Weighted clusters for a compass-type model on the triangular lattice, K = (−1, −1)

Spins 1/2 with Pauli matrices σ = (X, Y, Z) sit on the infinite triangular lattice. Its 2D cell has two sites (A1, A2), and A1(1,0) is A1 shifted by (1,0) cells. Each cell's six bonds form two symmetry classes:
class 1, K₁ = −1: x-bond A1–A1(1,0); y-bond A2–A2(1,0) (making chains)
class 2, K₂ = −1: z-bonds A1–A2, A1–A2(1,0), A1–A2(0,−1), A1–A2(1,−1) (making a connected net)
H = Σ K σᵞᵢσᵞⱼ counts each bond once. Here γ is the bond's own axis. Bound the ground-state energy per site, e.

Bounds are rounded outwards (lower ones down, upper ones up), and a tiny safety margin can shift even round values. Gaps and percentages come from the printed numbers.

Let k₁, k₂ be the means of ⟨σᵞσᵞ⟩ over each class. Then e = −k₁ − 2k₂. A symmetry that permutes the bonds' axes permutes X, Y and Z with them, by a rotation that includes time reversal if the permutation is odd. A site's half of its bonds splits by axis into anticommuting sums, with norms (1, 2) at A1. Their squares add, so e ≥ −√(1² + 2²) ≥ −2.2361.

Any state bounds e from above. These repeat a unit along the given cell vectors, perhaps with commuting or disjoint gates on top, so that interval arithmetic can evaluate them on the infinite lattice.
optimized unit | repeated by | e ≤
two unentangled spins | (1,0) (0,1) | −2 + 10⁻⁶
two spins with 6 commuting gates exp(−iθSᶻSᶻ), one a bond, in local axes | (1,0) (0,1) | −2.0620
one 16-site cluster | (4,0) (1,2) | −2.0473
one 16-site cluster joined by three 4-site gates | (4,0) (1,2) | −2.0629

For Anderson's cluster bound, spread one cell's total couplings, −2 for k₁ and −4 for k₂, over the matching terms in a cluster, to make an operator W. Averaged over its symmetry copies, ⟨W⟩ = 2e in the ground state, so e ≥ λ/2 for its lowest eigenvalue λ. The weights can be tuned, and other terms added with weights that cancel over equivalent places, since neither changes that average. These are six of 48 clusters tried with tuned weights, each the best trade-off of bound and simplicity in its size range, except V, picked as a weaker contrast:
I, a triangle with two of its nine neighbours: A1, A2, A2(1,0), A1(1,0), A1(−1,0)
II, a triangle with four of its nine neighbours: A1, A2, A2(1,0), A1(1,0), A1(−1,0), A2(−1,0), A2(2,0)
III, a triangle with four of its nine neighbours and two further sites: A1, A2, A2(1,0), A1(1,0), A1(−1,0), A2(−1,0), A2(2,0), A1(2,0), A1(−2,0)
IV, a triangle with six of its nine neighbours and two further sites: A1, A2, A2(1,0), A1(1,0), A1(−1,0), A2(−1,0), A2(2,0), A1(1,1), A1(−1,1), A1(2,0), A1(−2,0)
V, A1 with its six neighbours and four further sites: A1, A1(1,0), A1(−1,0), A2, A2(1,0), A2(0,−1), A2(1,−1), A1(0,1), A1(0,−1), A1(2,0), A1(−2,0)
VI, A1 with its six neighbours and six further sites: A1, A1(1,0), A1(−1,0), A1(2,0), A1(−2,0), A2, A2(1,0), A2(0,−1), A2(1,−1), A2(−1,0), A2(2,0), A2(−1,−1), A2(2,−1)

The table has certified lower bounds on e, with the number of free weights in brackets. The gap is from a row's best bound to the best trial state's energy, relative to that energy's magnitude, 2.0629.
cluster | sites | bonds by class | equal weights | tuned weights | added pair terms | added four-site terms | gap | seconds
I | 5 | 3+4 | −2.1107 | −2.1076 (2) | −2.0796 (8) | −2.0771 (16) | 0.69% | <0.1
II | 7 | 5+6 | −2.0902 | −2.0744 (4) | −2.0699 (21) | −2.0697 (171) | 0.33% | 0.9
III | 9 | 7+8 | −2.0823 | −2.0670 (6) | −2.0654 (40) | not run | 0.12% | 2
IV | 11 | 7+12 | −2.1058 | −2.0661 (8) | −2.0642 (58) | not run | 0.063% | 20
V | 11 | 6+12 | −2.1475 | −2.0886 (4) | −2.0644 (28) | not run | 0.073% | 7
VI | 13 | 10+16 | −2.0853 | −2.0647 (6) | −2.0640 (46) | not run | 0.053% | 47
On VI, tuned weights close 92% of the gap from −2.0853 and added pair terms 3.1%.

Number the sites of III from 1 to 9. Each row's terms share its weight evenly.
for | terms | equal weight | mean in a ground state of that W | tuned weight
k₁ | 1–4, 1–5 | −4/7 | 0.158 | −0.72
k₁ | 2–3 | −2/7 | 0.158 | −0.48
k₁ | 2–6, 3–7 | −4/7 | 0.164 | −0.51
k₁ | 4–8, 5–9 | −4/7 | 0.206 | −0.29
k₂ | 1–2, 1–3 | −1 | 0.948 | −1.76
k₂ | 2–5, 3–4 | −1 | 0.946 | −2.08
k₂ | 4–7, 5–6 | −1 | 0.957 | −0.12
k₂ | 6–9, 7–8 | −1 | 0.967 | −0.04
Equal weights let k₁ be 0.158 on 2–3 but 0.206 on the equivalent 4–8. Tuning gives these two terms the weights −0.48 and −0.15, and both means become 0.144 in a mixture of the tuned W's lowest states. With these rounded weights, interval Cholesky factorization proves W ≥ −4.1339, so e ≥ −2.0670.

That optimum still tells apart operators that the lattice makes equivalent. Added terms equalize the set below, the best of up to four tried, using one of the 34 further free weights.
added terms | mean beforehand | weight
Z₅Z₈, Z₄Z₉ | 0.952 | −0.207
Z₆Z₇ | 0.977 | 0.207
The eight earlier weights are now −0.794, −0.447, −0.441, −0.318, −1.969, −1.593, −0.597, 0.159. With this rounding, W ≥ −4.1318, so e ≥ −2.0659, a gain of 0.0011. The table's −2.0654 comes from a separate certificate, with all 40 free weights tuned to seven decimals.

The best lower bound is the table's entry for VI with added pair terms, whose certificate isn't printed. So −2.0640 ≤ e ≤ −2.0629. Diagonalizing 16 sites with periods (4,0) (0,2) gives an uncertified −2.0648, which the lower bound rules out for the infinite lattice.

Retuning cluster IV, without added terms, at other values of K₂ gives these bounds, beside its uncertified means:
K₂ | e ≥ | k₁ | k₂
−1.75 | −3.5363 | 0.07 | 0.99
−1.5 | −3.0426 | 0.09 | 0.99
−1.25 | −2.5517 | 0.11 | 0.98
−0.75 | −1.5935 | 0.22 | 0.92
−0.5 | −1.1819 | 0.55 | 0.63
0 | −1.0001 | 1.00 | 0.00
Used as a trial state at another K₂, the original ground state has energy e + (2k₂)(K₂ + 1), which can't be below that row's bound. Since e ≤ −2.0629, K₂ = −0.75 gives k₂ ≥ (−1.5935 + 2.0629)/0.5 ≥ 0.938 and K₂ = −1.25 gives k₂ ≤ (−2.5517 + 2.0629)/(−0.5) ≤ 0.978.